The anatomy of a DQG certificate for CuOH, (8e, 6o)

The model geometry is Cs, with these bond lengths in Å: Cu–O 1.77; O–H 0.98. Angle: H–O–Cu 105°. H is the Coulomb Hamiltonian of 8 electrons in the 6 natural orbitals of a ¹A′ CASSCF/cc-pVDZ solution, with 15 inner orbitals (11 a′, 4 a″) kept full. This finite model is defined by its integrals in double precision, and its lower bounds say nothing about the continuum.

Orbitals (Cs labels; main atomic weights):
1 (a″): O 2p
2 (a′): on O; O 2s 85%, O 2p 9%
3 (a′): on O; O 2p 79%, H 1s 12%
4 (a′): σ(O–H); O 2p 74%, H 1s 19%
5 (a′): σ*(O–H); H 1s 41%, O 2p 18%, non-valence 25%
6 (a′): σ*(Cu–O, O–H); Cu 4s 35%, H 1s 15%, non-valence 33%

The determinant Φ with occupations |222200⟩ lies at −1714.3935 hartree. E is H's lowest singlet eigenvalue, in millihartree (mEh) from there, and −E will be called the correlation energy. Which spin and symmetry blocks of the D, Q and G conditions carry the lower bound, and which squares hold its slack?

Energy bounds are rounded outwards (lower ones down, upper ones up). The gaps and percentages that follow come from the printed numbers, except the channels' shares in Φ and Ψ, which are rounded to add up to 100%.

⟨H⟩ is linear in the one- and two-electron density matrices (the moments), so its minimum under conditions that every state obeys is a lower bound, here certified in interval arithmetic. The minimizing moments are called the optimum. With annihilators a, occupations n = a†a and their total N, ⟨B†B⟩ ≥ 0 for any linear combination B of monomials aa (D), a†a† (Q) or a†a (G). For aaa (T1) or a†aa (T2), the three-electron terms cancel in ⟨B†B + BB†⟩ ≥ 0. T2′ is ⟨B†B + CC†⟩ ≥ 0, where C is of type a†aa and B adds single annihilators to it. The moments are spin-invariant, and obey the sum rules ⟨X(N − 8)⟩ = ⟨XS_z⟩ = 0 for X = 1 or a†a. So the 8 electrons form 10 singlet and 18 triplet pairs, and the 4 holes 3 and 3. The singlet operators are P(p,q) = (a_p↑a_q↓ + a_q↑a_p↓)/√2, P(p,p) = a_p↑a_p↓ and C(p,q) = (a†_p↑a_q↑ + a†_p↓a_q↓)/√2, and the triplets are represented by R(p,q) = a_p↑a_q↑ and M(p,q) = a†_p↑a_q↓. Each condition thus splits into a singlet and a triplet channel, which are matrices with a row for each operator.

Full CI (65 ¹A′ functions) gives a state Ψ with the leading weights |222200⟩ 0.973, |221111⟩ 0.011, |222020⟩ 0.0070, |220202⟩ 0.0062, |220220⟩ 0.00056, |221102⟩ 0.00046 and occupations 2.000, 1.999, 1.974, 1.973, 0.028, 0.027. Ψ proves E ≤ −57.9137 and is numerically exact, so a lower bound's gap to that is its own slack. DQG gives E ≥ −59.666 in 0.06 s, a gap of 1.7523 mEh, or 3.0% of the correlation energy.

The multipliers found write H − L = Σ w B†B, with L the bound and w ≥ 0 in mEh, up to the sum rules and the spin average. So in Φ the squares add up to −L = 59.666 mEh. These are the largest, with the leading terms of each normalized B (all such details are uncertified).
block | terms of B that annihilate Φ | its other terms | w | ⟨B†B⟩ in Φ | product
G singlet A′ | 0.72 C(4,5) − 0.60 C(3,6) + 0.21 C(3,5) + … | 0.13 C(5,4) − 0.12 C(6,3) + 0.04 C(1,1) − 0.03 C(3,3) − 0.02 C(4,4) + … | 1301 | 0.031 | 40.3
G triplet A′ | 0.63 M(1,1) + 0.45 M(3,6) − 0.41 M(4,5) + … | −0.05 M(6,3) + 0.05 M(5,4) + 0.01 M(6,4) + … | 767 | 0.0053 | 4.07
G triplet A′ | 0.47 M(3,6) − 0.44 M(1,1) − 0.40 M(2,5) + … | −0.05 M(6,3) + 0.05 M(5,4) + 0.02 M(6,4) + 0.01 M(5,2) + … | 588 | 0.0056 | 3.29
D singlet A′ | 0.77 P(5,5) + 0.55 P(6,6) − 0.30 P(5,6) + … | 0.08 P(4,4) + 0.07 P(3,3) + 0.03 P(3,4) + 0.02 P(2,2) + 0.02 P(1,1) | 239 | 0.012 | 2.87
That is 85% of the sum.

In Ψ they add up to the gap, and the bound would be exact if every B annihilated Ψ. These are the largest there.
block | terms of B that annihilate Φ | its other terms | w | ⟨B†B⟩ in Ψ | product
G singlet A′ | 0.72 C(4,5) − 0.60 C(3,6) + 0.21 C(3,5) + … | 0.13 C(5,4) − 0.12 C(6,3) + 0.04 C(1,1) − 0.03 C(3,3) − 0.02 C(4,4) + … | 1301 | 0.00032 | 0.416
G singlet A′ | 0.62 C(4,6) − 0.61 C(3,5) + 0.28 C(2,3) + … | −0.02 C(6,3) + 0.02 C(5,4) − 0.01 C(4,4) + 0.01 C(3,3) + 0.01 C(6,2) + … | 661 | 0.00035 | 0.231
G singlet A′ | 0.44 C(5,6) + 0.42 C(3,6) − 0.39 C(4,3) + … | 0.12 C(4,4) − 0.07 C(3,3) − 0.04 C(2,2) + … | 506 | 0.00034 | 0.172
G singlet A′ | 0.53 C(3,6) + 0.41 C(4,5) + 0.38 C(4,3) + … | −0.03 C(3,3) + 0.03 C(4,4) − 0.02 C(5,4) + 0.02 C(2,2) − 0.02 C(1,1) + … | 467 | 0.00031 | 0.145
That is 55% of the sum.

Each channel's share of those two sums, over all its squares before rounding, and the bound without it:
channel | rows | in Φ | in Ψ | E ≥ without it | factor on the gap
D singlet | 21 | 5% | 1% | −60.53 | ×1.49
D triplet | 15 | < 1% | < 1% | −59.666 | ×1.00
Q singlet | 21 | 9% | 6% | −65.55 | ×4.36
Q triplet | 15 | < 1% | 14% | −60.52 | ×1.49
G singlet | 36 | 70% | 68% | −183.1 | ×71.4
G triplet | 36 | 16% | 11% | −62.11 | ×2.39

Without the G singlet, the optimum violates G, for example on orbitals 3 [on O], 4 [σ(O–H)], 5 [σ*(O–H)] and 6 [σ*(Cu–O, O–H)]. Take B₁ = a†₆↑a₃↑, B₂ = a†₅↓a₄↓ and B₃ = a†₄↑a₅↑.
rounded mean of | Ψ | optimum
B₁†B₁ = n₃↑(1−n₆↑) = n₃↑ − n₃↑n₆↑ | 0.985 | 0.951
B₂†B₂ = n₄↓(1−n₅↓) = n₄↓ − n₄↓n₅↓ | 0.985 | 0.951
B₃†B₃ = (1−n₄↑)n₅↑ = n₅↑ − n₄↑n₅↑ | 0.012 | 0.049
B₁†B₂ = a†₃↑a₆↑a†₅↓a₄↓ = −a†₃↑a†₅↓a₆↑a₄↓ | −0.006 | 0.000
B₁†B₃ = a†₃↑a₆↑a†₄↑a₅↑ = −a†₃↑a†₄↑a₆↑a₅↑ | 0.038 | 0.215
B₂†B₃ = a†₄↓a₅↓a†₄↑a₅↑ = a†₄↑a†₄↓a₅↓a₅↑ | −0.084 | −0.209
For B = B₁ − B₂ − 4B₃, the last column gives ⟨B†B⟩ = 0.951 + 0.951 + 16×0.049 − 2×0.000 − 8×0.215 − 8×0.209 = −0.706, against 1.198 in Ψ.

Without the Q singlet, the optimum violates Q, for example on orbitals 2, 3 [on O] and 6 [σ*(Cu–O, O–H)]. Take B₁ = a†₆↑a†₆↓, B₂ = a†₃↑a†₃↓ and B₃ = a†₂↑a†₂↓.
rounded mean of | Ψ | optimum
B₁†B₁ = (1−n₆↑)(1−n₆↓) = 1 − n₆↑ − n₆↓ + n₆↑n₆↓ | 0.981 | 0.979
B₂†B₂ = (1−n₃↑)(1−n₃↓) = 1 − n₃↑ − n₃↓ + n₃↑n₃↓ | 0.007 | 0.006
B₃†B₃ = (1−n₂↑)(1−n₂↓) = 1 − n₂↑ − n₂↓ + n₂↑n₂↓ | 0.000 | 0.001
B₁†B₂ = a₆↓a₆↑a†₃↑a†₃↓ = a†₃↑a†₃↓a₆↓a₆↑ | −0.079 | −0.092
B₁†B₃ = a₆↓a₆↑a†₂↑a†₂↓ = a†₂↑a†₂↓a₆↓a₆↑ | −0.016 | −0.039
B₂†B₃ = a₃↓a₃↑a†₂↑a†₂↓ = a†₂↑a†₂↓a₃↓a₃↑ | 0.002 | −0.004
For B = B₁ + 5B₂ + 4B₃, the last column gives ⟨B†B⟩ = 0.979 + 25×0.006 + 16×0.001 − 10×0.092 − 8×0.039 − 40×0.004 = −0.247, against 0.318 in Ψ.

Without the G triplet, the optimum violates G, for example on orbitals 3 [on O], 4 [σ(O–H)], 5 [σ*(O–H)] and 6 [σ*(Cu–O, O–H)]. Take B₁ = a†₆↑a₃↓, B₂ = a†₅↑a₄↓ and B₃ = a†₄↑a₅↓.
rounded mean of | Ψ | optimum
B₁†B₁ = n₃↓(1−n₆↑) = n₃↓ − n₃↓n₆↑ | 0.9809 | 0.9816
B₂†B₂ = n₄↓(1−n₅↑) = n₄↓ − n₄↓n₅↑ | 0.9803 | 0.9812
B₃†B₃ = (1−n₄↑)n₅↓ = n₅↓ − n₄↑n₅↓ | 0.0080 | 0.0112
B₁†B₂ = a†₃↓a₆↑a†₅↑a₄↓ = −a†₃↓a†₅↑a₆↑a₄↓ | −0.0038 | −0.0033
B₁†B₃ = a†₃↓a₆↑a†₄↑a₅↓ = −a†₃↓a†₄↑a₆↑a₅↓ | −0.0217 | −0.0392
B₂†B₃ = a†₄↓a₅↑a†₄↑a₅↓ = −a†₄↑a†₄↓a₅↓a₅↑ | 0.0838 | 0.1014
For B = B₁ − 2B₂ + 18B₃, the last column gives ⟨B†B⟩ = 0.9816 + 4×0.9812 + 324×0.0112 + 4×0.0033 − 36×0.0392 − 72×0.1014 = −0.1636, against 0.6945 in Ψ.

Without the D singlet, the optimum violates D, for example on orbitals 3 [on O], 5 [σ*(O–H)] and 6 [σ*(Cu–O, O–H)]. Take B₁ = a₃↓a₃↑, B₂ = a₅↓a₅↑ and B₃ = a₆↓a₆↑.
rounded mean of | Ψ | optimum
B₁†B₁ = n₃↑n₃↓ | 0.9810 | 0.9820
B₂†B₂ = n₅↑n₅↓ | 0.0085 | 0.0082
B₃†B₃ = n₆↑n₆↓ | 0.0077 | 0.0076
B₁†B₂ = a†₃↑a†₃↓a₅↓a₅↑ | −0.0236 | −0.0341
B₁†B₃ = a†₃↑a†₃↓a₆↓a₆↑ | −0.0792 | −0.0890
B₂†B₃ = a†₅↑a†₅↓a₆↓a₆↑ | 0.0033 | −0.0004
For B = B₁ + 3B₂ + 8B₃, the last column gives ⟨B†B⟩ = 0.9820 + 9×0.0082 + 64×0.0076 − 6×0.0341 − 16×0.0890 − 48×0.0004 = −0.1056, against 0.2999 in Ψ.

Without the Q triplet, the optimum violates Q, for example on orbitals 1 [O 2p], 2 [on O] and 4 [σ(O–H)]. Take B₁ = a†₁↑a†₄↑ and B₂ = a†₁↑a†₂↑.
rounded mean of | Ψ | optimum
B₁†B₁ = (1−n₁↑)(1−n₄↑) = 1 − n₁↑ − n₄↑ + n₁↑n₄↑ | 0.0000 | −0.0001
B₂†B₂ = (1−n₁↑)(1−n₂↑) = 1 − n₁↑ − n₂↑ + n₁↑n₂↑ | 0.0000 | −0.0001
B₁†B₂ = −(1 − n₁↑)a†₂↑a₄↑ | 0.0000 | 0.0004
The last column's −0.0001 for B₁ is already impossible, and the cross term makes it worse. For B = B₁ − B₂, ⟨B†B⟩ = −0.0001 − 0.0001 − 2×0.0004 = −0.0010, against 0.0000 in Ψ.

Dropping a single symmetry block of G gives these lower bounds, and factors on the gap.
symmetry | rows | singlet | triplet
A′ | 26 | −183.1 (×71.4) | −62.11 (×2.39)
A″ | 10 | −59.672 (×1.00) | −59.666 (×1.00)

Adding three-index channels to DQG, one at a time:
added | rows | E ≥ | gap closed | seconds
T1 doublet | 70 | −58.961 | 40% | 0.1
T1 quartet | 20 | −59.666 | 0% | 0.07
T2′ doublet | 222 | −58.0636 | 91% | 0.4
T2′ quartet | 90 | −58.476 | 68% | 0.1
all four | 402 | −58.0629 | 91% | 0.5